Using the spin of an open shell in a 2-RDM bound: 6 electrons in 6 orbitals of triplet biacetyl with its C4–C5 bond stretched to 2.50 Å

Triplet biacetyl (C₄H₆O₂, SMILES CC(=O)C(C)=O, with its heavy atoms numbered from the left), with its C4–C5 bond stretched from 1.51 to 2.50 Å. Its heavy atoms lie in the xy plane. Bond lengths in Å: C2–O3, C4–O6 1.23; C2–C4 1.46. We keep 6 electrons in 6 localized ROHF/6-31G orbitals of the triplet, and freeze the other 40. Filled in the mean field: 1 = π(C4–O6), 2 = πz(C2–O3). Half filled: 3 = sp(C5), 4 = pz(O3) − pz(C4) + pz(O6). Empty: 5 = π*(C4–O6), 6 = πz*(O3–C2–C4).

H = Σ h_pq E_pq + ½ Σ (pq|rs)(E_pq E_rs − δ_qr E_ps), where E_pq = a_p†a_q + b_p†b_q, and a and b annihilate up and down electrons. Our bounds are for this finite model, defined by these rounded integrals, with h_pq = h_qp, (pq|rs) = (qp|rs) = (rs|pq) and all others zero. Repulsion integrals under 2 were replaced by their mean field. All energies are in millihartree.
h11 = −2154, h22 = −1925, h33 = −1472, h44 = −1867, h55 = −1742, h66 = −1581, h13 = 28, h15 = −32, h24 = 48, h26 = −6, h35 = −216, h46 = 65
(11|11) = 579, (11|22) = 193, (11|33) = 244, (11|44) = 393, (11|55) = 487, (11|66) = 276, (22|22) = 552, (22|33) = 176, (22|44) = 305, (22|55) = 219, (22|66) = 453, (33|33) = 499, (33|44) = 226, (33|55) = 311, (33|66) = 197, (44|44) = 408, (44|55) = 407, (44|66) = 358, (55|55) = 536, (55|66) = 312, (66|66) = 481
(13|13) = 32, (14|14) = 12, (15|15) = 140, (16|16) = 5, (24|24) = 61, (26|26) = 115, (34|34) = 2, (35|35) = 64, (45|45) = 16, (46|46) = 95, (56|56) = 8
(11|13) = −69, (11|15) = −78, (11|24) = −46, (11|26) = −12, (11|35) = 94, (11|46) = −100, (22|13) = 9, (22|15) = 28, (22|24) = 81, (22|26) = 51, (22|35) = 15, (22|46) = 114, (33|13) = 38, (33|15) = 23, (33|24) = −13, (33|35) = −86, (33|46) = −30, (44|13) = −15, (44|15) = 21, (44|24) = −25, (44|35) = 59, (44|46) = −58, (55|13) = −11, (55|15) = 46, (55|24) = −49, (55|26) = −11, (55|35) = 64, (55|46) = −105, (66|13) = 5, (66|15) = 42, (66|26) = −39, (66|35) = 35, (66|46) = 52
(12|14) = −2, (13|15) = 56, (13|24) = 3, (13|35) = −25, (13|46) = 9, (14|16) = −7, (14|45) = 5, (14|56) = −5, (15|24) = −6, (15|26) = −2, (15|35) = −11, (15|46) = −8, (16|45) = −5, (16|56) = 4, (24|26) = 69, (24|35) = −11, (24|46) = 43, (25|45) = −3, (26|35) = −4, (26|46) = 7, (34|45) = 5, (34|56) = −3, (35|46) = −22, (36|45) = −3, (36|56) = 2, (45|56) = −10

How cheaply can we narrow the window on the energy E of the lowest triplet, and how much comes from its spin alone? The variational 2-RDM (two-electron reduced density matrix) lower bound, or bootstrap, is a semidefinite program. Its unknowns are the one- and two-body moments (expectation values), and it minimizes ⟨H⟩ under conditions that the true state meets. The moments that it finds, the minimizer, need not be those of any state. They can be taken real, and averaged over spin rotations and the changes of orbitals' signs that leave H unchanged. For an open shell, averaging over rotations makes the program smaller but the bound weaker. We start with the sum rules ⟨N⟩ = 6, ⟨E_pq N⟩ = 6⟨E_pq⟩ and ⟨S²⟩ = 2, and with ⟨O†O⟩ ≥ 0 for every O that removes two electrons (the P condition), adds two (Q) or moves one (G). Our plan from the start is to take the state with Sz = S in place of the average over rotations. In the first step we compare that with some cheap conditions, and then we set a target for the gap. At each later step we try further conditions, going on to larger ones, up to a limit, if none gains much. We shortlist them by their results, and from that list keep the cheapest that meets the target, or else the cheapest that gains at least two thirds as much as the best.

For orbital 1, say, α1 = a1†a1, β1 = b1†b1, α1′ = 1 − α1, n1 = E11, m1 = 2 − n1, q1 = n1 − 1, S1 is its spin, and z1 and s1 project on zero and single occupation. A configuration lists the number of electrons in each orbital. The upper bound comes from a trial state, here the lowest triplet eigenvector, at −7297.172. Its main configurations, with their weights rounded down, are 221100 90.7%, 021120 2.2%, 201102 1.5%, 211101 1.4%, 121110 1.1%, 201201 0.71%. Numbers are computed in floating point unless they are called proved. Proved bounds are rounded outwards. Unproved energies and gains can be off by 1 in their last digit, as we round them so that they add up. Working uses the printed numbers, an expectation value given without working uses the unrounded moments, and a 0 may be a small number rounded.

Step 1. P, Q and G give −7309.713, which leaves a gap of 12.541. We show a few of the moments, rounded, in units of 10⁻³. We mostly pick ones that differ a lot from the trial state's, or that a test below depends on.
moment | meaning | trial state | minimizer
s4 | orbital 4 singly occupied | 983 | 943
z1 | π(C4–O6) empty | 30 | 41
S1·S3 | spin correlation of π(C4–O6) and sp(C5) | 0 | 9
S1·S4 | spin correlation of π(C4–O6) and orbital 4 | 4 | 19
S3·S5 | spin correlation of sp(C5) and π*(C4–O6) | −8 | −31
S4·S5 | spin correlation of orbital 4 and π*(C4–O6) | 4 | 19
E53 | an electron from sp(C5) to π*(C4–O6) | 8 | 60
Against the trial state, the minimizer changes the terms of H that move no electrons by +28.61. Among the others, it saves most on moving an electron from sp(C5) to π*(C4–O6) (−12.18), then a pair from π(C4–O6) to π*(C4–O6) (−5.53), then an electron from orbital 4 to πz*(O3–C2–C4) (−4.58).

In this step we search separately for inequalities that involve the total spin, and reserve up to two numbered tests for them, even if other kinds of test promise more. To find the other numbered tests, we scan thousands of simple inequalities at the minimizer, and pick a few that it breaks, favouring short ones with a large estimated gain. For contrast, we sometimes add one that it meets.

(1) Let T = S4 + S6, the spin of orbital 4 and πz*(O3–C2–C4), and R = S − T. They must couple to spin 1, so T·S = ½(S² + T² − R²) is 0 if T² = 0, and otherwise has these ranges: T² = ¾, −½ to 1; T² = 2, −1 to 2. So 4 T² − 3 T·S ≥ 0.
⟨T²⟩ = ⟨¾ s4 + ¾ s6 + 2 S4·S6⟩ = ¾(943) + ¾(6) + 2(−15) ≈ 682
⟨T·R⟩ = ⟨S1·S4 + S2·S4 + S3·S4 + S4·S5 + S1·S6 + S2·S6 + S3·S6 + S5·S6⟩ = 19 + (−3) + 232 + 19 + 1 + 1 + 10 + 2 = 281
With T·S = T² + T·R, ⟨4 T² − 3 T·S⟩ = ⟨T² − 3 T·R⟩ = 682 − 3(281) = −161, which is impossible. The trial state gives 8.7.

(2) While π(C4–O6) holds one electron, the other orbitals have spin ½ or 3/2, to make 1 in all. Then S1·S = ½(S² + S1² − (S − S1)²) is 1 or −½. So S1·S ≤ s1.
⟨S1·S⟩ = ⟨¾ s1 + S1·S2 + S1·S3 + S1·S4 + S1·S5 + S1·S6⟩ = ¾(16) + 2 + 9 + 19 + 0 + 1 = 43
⟨s1 − S1·S⟩ = 16 − 43 = −27, which is impossible. The trial state gives 0.1.

(3) The spin of orbital 4 can couple to π(C4–O6) only while that holds one electron, and S1·S4 is −¾ in a singlet and ¼ in a triplet. So S1·S4 ≤ ¼ s1.
⟨¼ s1 − S1·S4⟩ = ¼(16) − 19 = −15, which is impossible. The trial state gives 0.6.

Erdahl's T1 condition is ⟨O†O + OO†⟩ ≥ 0 for any sum O of products of three annihilators. The three-body terms cancel. T2 is like T1, but for products of a creator followed by two annihilators. T2′ extends T2 by letting each of its two squares add its own single annihilators, on any of the same orbitals, to O. Braces limit O to some orbitals. Three sets in braces give the orbitals for each of O's three factors. We can ask that a few orbitals have a positive reduced density matrix, with only the electron numbers and spins that the other orbitals can complete. Its higher moments are new unknowns, shared with any other condition on those orbitals.
A condition's cost is its number of Lagrange multipliers: one for an equation or inequality, and r(r + 1)/2 for each spin block with r rows, which makes 2034 for P, Q and G. Its least eigenvalue is that of its matrix at the current minimizer, in the moments' units, with a row for each distinct product of operators. Its gain is the rise in the bound when we add it and solve again. A density matrix has a row for each allowed state. Higher moments are chosen to make the least eigenvalue as large as possible, even where kept conditions share them.
Instead of averaging over rotations, we can take the member |ψ⟩ of the multiplet with Sz = S. Its up and down moments are then separate unknowns, the sum rules say that N↑ − 4, N↓ − 2 and S₊ = Σ a_p†b_p annihilate it, and each block has one change in Sz instead of one spin.
To search for good orbitals for a type of condition, we estimate the gains of many choices, solve with up to three of the most promising, and list the best. Other candidates may just take the orbitals of a numbered test. In all we solve with 19 conditions, and list 11.
condition | cost | least eigenvalue | gain
(1) alone | 1 | – | 2.272
(3) alone | 1 | – | 0.810
(2) alone | 1 | – | 1.063
(2) for every choice of orbitals | 6 | – | 1.758
(1) for every choice of orbitals | 15 | – | 3.672
(3) for every choice of orbitals | 30 | – | 2.299
T2′ on {1,4} | 81 | −19 | 0.648
density matrix of {1,3,5} | 103 | −1.4 | 3.601
T1 on {1,3,4,5,6} | 875 | −26 | 5.307
T2′ on {1,3,5}†{1,3,5}{1,3,4,5} | 1602 | −36 | 4.228
P, Q and G for Sz = S | 5772 | – | 11.329
Taking Sz = S gains most in this table, but we put a low cap on the others' cost. Adding all of T1 instead would gain 8.772 at a cost of 2695. As planned, we take Sz = S from now on, and the gap falls to 1.212. We set a target of 0.1.

Step 2. The unit is now 10⁻⁴.
moment | meaning | trial state | minimizer
m1m2 | holes in π(C4–O6) times holes in πz(C2–O3) | 54 | 336
m2q3 | holes in πz(C2–O3) times excess electrons in sp(C5) | 7 | 127
q4n6 | excess electrons in orbital 4 times electrons in πz*(O3–C2–C4) | 60 | 39
α1 − β1 | spin density of π(C4–O6) | 174 | 209
α3 − β3 | spin density of sp(C5) | 9730 | 9675

The negative eigenvalues of the whole T1 matrix, over spin orbitals, add up to −825 in those units, with most weight on products of the orbitals 256 (12%), 156 (9%), 144 (8%) and 233 (8%). Those of T2 add up to −3660, led by 1†26 (3%), 6†14 (2%), 4†56 (2%) and 6†26 (2%).

(4) X = α4 + β4 + α6 + β6 − β2′ − 1 takes integer values, so X(X − 1) ≥ 0.
⟨½X(X − 1)⟩ = ⟨1 + 2 β2′ − α4 − β4 − α6 − β6 − β2′α4 − β2′β4 − β2′α6 − β2′β6 + α4β4 + α4α6 + β4α6 + α4β6 + β4β6 + α6β6⟩ = 10000 + 2(479) − 9869 − 270 − 370 − 218 − 363 − 263 − 349 − 217 + 157 + 239 + 186 + 201 + 2 + 168 = −8, which is impossible. The trial state gives 0.5.

(5) This tests the amplitude for moving an electron from sp(C5) to π*(C4–O6) with the T1 operators u = a2a3b3, v = a2a3b5 and w = b1a2a3, writing (u,v) for ⟨u†v + vu†⟩.
(u,u) = ⟨α2α3β3 + α2′α3′β3′⟩ = ⟨α2′ − α2′α3 − α2′β3 + α3β3⟩ = 250 − 246 − 58 + 132 = 78
(v,v) = ⟨α2α3β5 + α2′α3′β5′⟩ = ⟨α2′ − α2′α3 − α2′β5 + α3β5⟩ = 250 − 246 − 15 + 276 = 265
(w,w) = ⟨β1α2α3 + β1′α2′α3′⟩ = ⟨α3 + β1′α2′ − β1′α3 − α2′α3⟩ = 9899 + 73 − 419 − 246 = 9307
(u,v) = ⟨−b5†b3α2′ + b5†b3α3⟩ = −14 + 173 = 159
(u,w) = ⟨−b3†b1α2′ + b3†b1α3⟩ = −15 + 773 = 758
(v,w) = ⟨−b5†b1α2′ + b5†b1α3⟩ = −5 + 629 = 624
For O = 17u − 7v − w, (O,O) = 289(78) + 49(265) + 9307 − 238(159) − 34(758) + 14(624) = −10044, which is impossible. The trial state gives 2224.

(6) This tests the amplitude for moving an electron from sp(C5) to π*(C4–O6) with the T2 operators u = a6†a3b3, v = a6†a3b5 and w = a6†b1a3.
(u,u) = ⟨α3β3α6′ + α3′β3′α6⟩ = ⟨α6 + α3β3 − α3α6 − β3α6⟩ = 370 + 132 − 351 − 81 = 70
(v,v) = ⟨α3β5α6′ + α3′β5′α6⟩ = ⟨α6 + α3β5 − α3α6 − β5α6⟩ = 370 + 276 − 351 − 28 = 267
(w,w) = ⟨β1α3α6′ + β1′α3′α6⟩ = ⟨α3 − β1′α3 + β1′α6 − α3α6⟩ = 9899 − 419 + 114 − 351 = 9243
(u,v) = ⟨b5†b3α3 − b5†b3α6⟩ = 173 − 11 = 162
(u,w) = ⟨−b3†b1α3 + b3†b1α6⟩ = −773 + 22 = −751
(v,w) = ⟨−b5†b1α3 + b5†b1α6⟩ = −629 + 12 = −617
For O = 17u − 7v + w, (O,O) = 289(70) + 49(267) + 9243 − 238(162) + 34(−751) − 14(−617) = −12896, which is impossible. The trial state gives 3458.

(7) An orbital that is empty or doubly occupied acts as a spin ½ (Anderson's pseudospin), which adding a pair flips. W = ¼[(n4 − 1)(n5 − 1) − (E45² + E54²)] is a product of the pseudospins of orbital 4 and π*(C4–O6). It is ¼ or −¾ if neither is singly occupied, and otherwise 0. So W ≤ ¼(1 − s4).
⟨¼(1 − s4) − W⟩ = ⟨¼ α5 + ¼ β5 + ½ α4β4 − ¼ α4α5 − ¼ β4α5 − ¼ α4β5 − ¼ β4β5 + a5†b5†b4a4⟩ = ¼(414) + ¼(278) + ½(157) − ¼(379) − ¼(85) − ¼(268) − ¼(57) + (−12) ≈ 42, so it holds. The trial state gives 71.

Spin-resolved P, Q and G count only the part of O|ψ⟩ whose spin equals its Sz = M ≥ 0. With O′ = [S₊, O] and O″ = [S₊, O′], its squared norm is ⟨O†O⟩ − ⟨O′†O′⟩/(2M + 2) + ⟨O″†O″⟩/(2(2M + 2)(2M + 3)).
We solve with 17 conditions, and list 12. From a long list like this one we also drop some at random, but never the best of all.
condition | cost | least eigenvalue | gain
(4) alone | 1 | – | 0.019
(6) with any coefficients | 6 | −39 | 0.128
(5) with any coefficients | 6 | −30 | 0.089
density matrix of {2,4,6} | 205 | – | 0.137
T2′ on {5}†{2,4,6}{2,4,6} | 432 | −46 | 0.086
T1 on {1,2,3,5} | 620 | −38 | 0.275
density matrices of {1,3,6}, {2,4,5}, {2,4,6} and {3,5,6} | 820 | – | 0.420
spin-resolved Q | 906 | −5.9 | 0.023
spin-resolved P | 906 | −15 | 0.029
T1 on {2,6}{1,3,5}{2,4,6} | 1212 | −47 | 0.572
T2 on {1,3,5}†{2,6}{2,4,6} | 1212 | −48 | 0.481
spin-resolved G | 3960 | −69 | 0.200
We keep the density matrices of {1,3,6}, {2,4,5}, {2,4,6} and {3,5,6}, and the gap falls to 0.792.

Step 3.
moment | meaning | trial state | minimizer
m1m2 | holes in π(C4–O6) times holes in πz(C2–O3) | 54 | 368
α3 − β3 | spin density of sp(C5) | 9730 | 9685
α4 − β4 | spin density of orbital 4 | 9631 | 9612
E51 | an electron from π(C4–O6) to π*(C4–O6) | 489 | 475
E41E54 | electrons from π(C4–O6) to orbital 4 and from orbital 4 to π*(C4–O6) | −148 | −250

The negative eigenvalues of T1 add up to −621, led by 156 (10%), 145 (8%), 256 (7%) and 125 (5%). Those of T2 add up to −3205, led by 5†15 (3%), 1†15 (3%), 2†15 (3%) and 6†26 (2%).

(8) This tests the amplitude for moving an electron from orbital 4 to πz*(O3–C2–C4) with the T1 operators u = a4b4a6, v = a4a6b6, w = a1b4a5 and x = a4a5b5.
(u,u) = ⟨α4β4α6 + α4′β4′α6′⟩ = ⟨1 − α4 − β4 − α6 + α4β4 + α4α6 + β4α6⟩ = 78
(v,v) = ⟨α4α6β6 + α4′α6′β6′⟩ = ⟨1 − α4 − α6 − β6 + α4α6 + α4β6 + α6β6⟩ = 164
(w,w) = ⟨α1β4α5 + α1′β4′α5′⟩ = ⟨α1′ − α1′β4 − α1′α5 + β4α5⟩ = 24
(x,x) = ⟨α4α5β5 + α4′α5′β5′⟩ = ⟨1 − α4 − α5 − β5 + α4α5 + α4β5 + α5β5⟩ = 287
(u,v) = ⟨b6†b4 − b6†b4α4 − b6†b4α6⟩ = −113
(u,w) = ⟨a4†a6†a5a1⟩ = 0
(u,x) = ⟨−a5†b5†b4a6⟩ = 29
(v,w) = 0
(v,x) = ⟨a6†b6†b5a5⟩ = 15
(w,x) = ⟨−a4†b5†b4a1⟩ = 58
For O = 10u + 7v + 4w − 2x, (O,O) = 100(78) + 49(164) + 16(24) + 4(287) + 140(−113) + 80(0) − 40(29) + 56(0) − 28(15) − 16(58) = −960, which is impossible. The trial state gives 602.

(9) This tests the amplitude for moving an electron from π(C4–O6) to sp(C5) with the T2 operators u = b2†b1a5, v = b2†a1b1, w = b2†b3a5 and x = b2†a5b5.
(u,u) = ⟨β1β2′α5 + β1′β2α5′⟩ = ⟨β1′ − β1′β2′ − β1′α5 + β2′α5⟩ = 73
(v,v) = ⟨α1β1β2′ + α1′β1′β2⟩ = ⟨β2′ + α1′β1′ − α1′β2′ − β1′β2′⟩ = 534
(w,w) = ⟨β2′β3α5 + β2β3′α5′⟩ = ⟨1 − β2′ − β3 − α5 + β2′β3 + β2′α5 + β3α5⟩ = 9277
(x,x) = ⟨β2′α5β5 + β2α5′β5′⟩ = ⟨1 − β2′ − α5 − β5 + β2′α5 + β2′β5 + α5β5⟩ = 9273
(u,v) = ⟨a5†a1β1′ − a5†a1β2′⟩ = −130
(u,w) = ⟨−b3†b1 + b3†b1β2′ + b3†b1α5⟩ = −743
(u,x) = ⟨b5†b1 − b5†b1β2′ − b5†b1α5⟩ = 588
(v,w) = ⟨−a5†b3†b1a1⟩ = 797
(v,x) = ⟨a5†b5†b1a1⟩ = −1485
(w,x) = ⟨b5†b3 − b5†b3β2′ − b5†b3α5⟩ = −4
For O = 12u − v + w − x, (O,O) = 144(73) + 534 + 9277 + 9273 − 24(−130) + 24(−743) − 24(588) − 2(797) + 2(−1485) − 2(−4) = −3784, which is impossible. The trial state gives 915.

We solve with 15 conditions, and list 11.
condition | cost | least eigenvalue | gain
(9) with any coefficients | 10 | −26 | 0.040
T1 on {2}{1,3,5}{1,3,5} | 168 | −24 | 0.110
T2′ on {6}†{1,3,5}{1,3,5} | 432 | −22 | 0.084
T1 on {1,2,3,5} | 620 | −24 | 0.128
T1 on {1,4,5,6} | 620 | −14 | 0.069
density matrices of {1,2,6}, {1,3,5}, {1,4,5} and {2,3,6} | 820 | – | 0.127
spin-resolved P | 906 | −24 | 0.038
spin-resolved Q | 906 | −39 | 0.011
T2 on {1,3,5}†{4,6}{2,4,6} | 1212 | −31 | 0.304
T1 on {2,6}{1,3,5}{2,4,6} | 1212 | −35 | 0.299
spin-resolved G | 3960 | −96 | 0.170
We keep T2 on {1,3,5}†{4,6}{2,4,6}, and the gap falls to 0.488.

Step 4. The unit is now 10⁻⁵.
moment | meaning | trial state | minimizer
m1m2 | holes in π(C4–O6) times holes in πz(C2–O3) | 544 | 1975
m1n5 | holes in π(C4–O6) times electrons in π*(C4–O6) | 11807 | 11892
α2 − β2 | spin density of πz(C2–O3) | 2122 | 2272
α3 − β3 | spin density of sp(C5) | 97296 | 97019
E51 | an electron from π(C4–O6) to π*(C4–O6) | 4888 | 4833
Against the trial state, the minimizer changes the terms of H that move no electrons by +1.17. Among the others, it saves most on moving an electron from π(C4–O6) to π*(C4–O6) (−0.38), then an electron from orbital 4 to πz*(O3–C2–C4) (−0.34), then an electron from sp(C5) to π*(C4–O6) (−0.28).

The negative eigenvalues of T1 add up to −2200, led by 156 (12%), 145 (9%), 233 (6%) and 125 (6%). Those of T2 add up to −9747, led by 1†15 (3%), 5†15 (3%), 6†26 (3%) and 2†15 (3%).

(10) This tests the amplitude for moving two electrons from orbital 4 and πz*(O3–C2–C4) to π*(C4–O6) with the T1 operators u = a1a5b5, v = a1a4b4, w = a1b4a6 and x = a1a6b6.
(u,u) = ⟨α1α5β5 + α1′α5′β5′⟩ = ⟨α1′ − α1′α5 − α1′β5 + α5β5⟩ = 7
(v,v) = ⟨α1α4β4 + α1′α4′β4′⟩ = ⟨α1′ − α1′α4 − α1′β4 + α4β4⟩ = 1359
(w,w) = ⟨α1β4α6 + α1′β4′α6′⟩ = ⟨α1′ − α1′β4 − α1′α6 + β4α6⟩ = 4102
(x,x) = ⟨α1α6β6 + α1′α6′β6′⟩ = ⟨α1′ − α1′α6 − α1′β6 + α6β6⟩ = 4109
(u,v) = ⟨a5†b5†b4a4⟩ = −123
(u,w) = ⟨−a5†b5†b4a6⟩ = 295
(u,x) = ⟨a6†b6†b5a5⟩ = 136
(v,w) = ⟨a6†a4α1′ − a6†a4β4⟩ = −819
(v,x) = ⟨a6†b6†b4a4⟩ = −50
(w,x) = ⟨b6†b4α1′ − b6†b4α6⟩ = −898
For O = 20u + v − w − x, (O,O) = 400(7) + 1359 + 4102 + 4109 + 40(−123) − 40(295) − 40(136) − 2(−819) − 2(−50) + 2(−898) = −9848, which is impossible. The trial state gives 6652.

We solve with 15 conditions, and list 11.
condition | cost | least eigenvalue | gain
(10) with any coefficients | 10 | −27 | 0.015
T1 on {1}{4,5,6}{4,5,6} | 168 | −32 | 0.024
T1 on {1,2,3,5} | 620 | −113 | 0.071
density matrices of {1,2,6}, {1,3,5}, {2,3,6} and {2,5,6} | 820 | – | 0.082
spin-resolved Q | 906 | −2.3 | 0.000
spin-resolved P | 906 | −34 | 0.005
T1 on {1,3,5}{1,3,5}{1,3,4,6} | 1178 | −144 | 0.167
T1 on {2,6}{1,3,5}{2,4,6} | 1212 | −69 | 0.087
T2′ on {1,3,5}†{1,3}{3,5} | 1422 | −36 | 0.027
T2 on {2,4,6}†{1,3,5}{1,3,5} | 1422 | −146 | 0.130
spin-resolved G | 3960 | −441 | 0.045
We keep T1 on {1,3,5}{1,3,5}{1,3,4,6}, and the gap falls to 0.321.

Step 5.
moment | meaning | trial state | minimizer
q3 | excess electrons in sp(C5) | 1096 | 1173
m1m2 | holes in π(C4–O6) times holes in πz(C2–O3) | 544 | 1050
m1n5 | holes in π(C4–O6) times electrons in π*(C4–O6) | 11807 | 11874
α1 − β1 | spin density of π(C4–O6) | 1738 | 1836
α3 − β3 | spin density of sp(C5) | 97296 | 97125

The negative eigenvalues of T1 add up to −1309, led by 246 (10%), 135 (8%), 256 (7%) and 156 (5%). Those of T2 add up to −4899, led by 1†26 (3%), 5†15 (3%), 1†15 (3%) and 2†15 (2%).

(11) X = α3 + β3 + α5 + β5 − α1′ − 1 takes integer values, so X(X − 1) ≥ 0.
⟨½X(X − 1)⟩ = ⟨1 + 2 α1′ − α3 − β3 − α5 − β5 − α1′α3 − α1′β3 − α1′α5 − α1′β5 + α3β3 + α3α5 + β3α5 + α3β5 + β3β5 + α5β5⟩ = −10, which is impossible. The trial state gives 4. Mixing in 10/14 ≈ 71% of the trial state would repair it, so alone it can close at most that much of the gap.

(12) This tests the amplitude for moving two electrons from orbital 4 and πz*(O3–C2–C4) to π*(C4–O6) with the T1 operators u = a1a5b5, v = a1a3b3, w = a1b4a6 and x = a1a6b6.
(u,u) = ⟨α1α5β5 + α1′α5′β5′⟩ = ⟨α1′ − α1′α5 − α1′β5 + α5β5⟩ = 5
(v,v) = ⟨α1α3β3 + α1′α3′β3′⟩ = ⟨α1′ − α1′α3 − α1′β3 + α3β3⟩ = 593
(w,w) = ⟨α1β4α6 + α1′β4′α6′⟩ = ⟨α1′ − α1′β4 − α1′α6 + β4α6⟩ = 4383
(x,x) = ⟨α1α6β6 + α1′α6′β6′⟩ = ⟨α1′ − α1′α6 − α1′β6 + α6β6⟩ = 4364
(u,v) = ⟨a5†b5†b3a3⟩ = 32
(u,w) = ⟨−a5†b5†b4a6⟩ = 248
(u,x) = ⟨a6†b6†b5a5⟩ = 112
(v,w) = ⟨−a6†b4†b3a3⟩ = −105
(v,x) = ⟨a6†b6†b3a3⟩ = −2
(w,x) = ⟨b6†b4α1′ − b6†b4α6⟩ = −983
For O = 20u − v − w − x, (O,O) = 400(5) + 593 + 4383 + 4364 − 40(32) − 40(248) − 40(112) + 2(−105) + 2(−2) + 2(−983) = −6520, which is impossible. The trial state gives 3395. So alone it can close at most 6520/9915 ≈ 66% of the gap.

We solve with 22 conditions, and list 12.
condition | cost | least eigenvalue | gain
(11) alone | 1 | – | 0.004
(12) alone | 1 | – | 0.014
(12) with any coefficients | 10 | −19 | 0.017
T1 on {1,4,5} | 92 | −4.2 | 0.001
density matrix of {1,3,5} | 205 | – | 0.027
spin-resolved Q | 906 | −1.3 | 0.000
spin-resolved P | 906 | −4.1 | 0.000
T2′ on {2,4,6}†{1,3,5}{1,3,5} | 2442 | −59 | 0.053
T1 on {1,3,4,5,6} | 2660 | −48 | 0.064
T1 on {2,4}{1,3,4,5}{3,4,5,6} | 3578 | −51 | 0.061
spin-resolved G | 3960 | −128 | 0.017
all of T1 | 8610 | −107 | 0.206
We keep all of T1, and the gap falls to 0.115.

Step 6.
moment | meaning | trial state | minimizer
m1m2 | holes in π(C4–O6) times holes in πz(C2–O3) | 544 | 392
m1n6 | holes in π(C4–O6) times electrons in πz*(O3–C2–C4) | 472 | 320
α3 − β3 | spin density of sp(C5) | 97296 | 97235
α4 − β4 | spin density of orbital 4 | 96313 | 96268
E53 | an electron from sp(C5) to π*(C4–O6) | 832 | 890

The whole T1 matrix has hardly any negative part. The negative eigenvalues of T2 add up to −445, led by 2†46 (8%), 6†26 (7%), 6†24 (5%) and 6†46 (5%).

We solve with 9 conditions, and list 8.
condition | cost | least eigenvalue | gain
density matrices of {1,2,3}, {1,2,4}, {1,2,5} and {1,2,6} | 820 | – | 0.002
spin-resolved P | 906 | −0.08 | 0.000
spin-resolved Q | 906 | 0 | 0.000
T1 on {1,2,3,4,5} | 2660 | 0.15 | 0.000
T1 on {1,3,4,5,6} | 2660 | 0.04 | 0.000
spin-resolved G | 3960 | −75 | 0.010
T2′ on {1,2,3,4,5,6}†{2,3,4,6}{2,3,4,6} | 22212 | −14 | 0.014
T2′ on {1,2,3,4,5,6}†{2,4,5,6}{2,3,4,5,6} | 50532 | −41 | 0.054
The last addition has cut the gain of T1 on {1,3,4,5,6} from 0.064 to 0.000. We keep T2′ on {1,2,3,4,5,6}†{2,4,5,6}{2,3,4,5,6}, and the gap falls to 0.061.

That meets the target. All three spin-resolved conditions, in place of our additions, would leave 0.990. Leaving out each addition in turn would lose 0.000, 0.000, 0.000, 0.023 and 0.054. So all of T1, the costliest that the target can spare, could now be dropped, which would save 8610 and leave a gap of 0.084. For comparison, P, Q and G for Sz = S would leave 0.120 with all of T1 at a cost of 8610, or 0.020 with all of T2′ at a cost of 109632.

For the conditions that we kept, the Lagrange multipliers write H as a constant plus terms with nonnegative expectation values (a sum-of-squares certificate, too long to print). Rounding them and the trial state, checking in exact arithmetic and rounding the result outwards proves −7297.234 ≤ E ≤ −7297.172.
Evaluating the certificate in the trial state shows where the remaining gap is, rounded so as to add up: 0.001 in P, 0.002 in Q, 0.016 in G, 0.001 in the density matrices of {1,3,6}, {2,4,5}, {2,4,6} and {3,5,6}, 0.015 in all of T1 and 0.026 in T2′ on {1,2,3,4,5,6}†{2,4,5,6}{2,3,4,5,6}. The other conditions have under 0.001 each.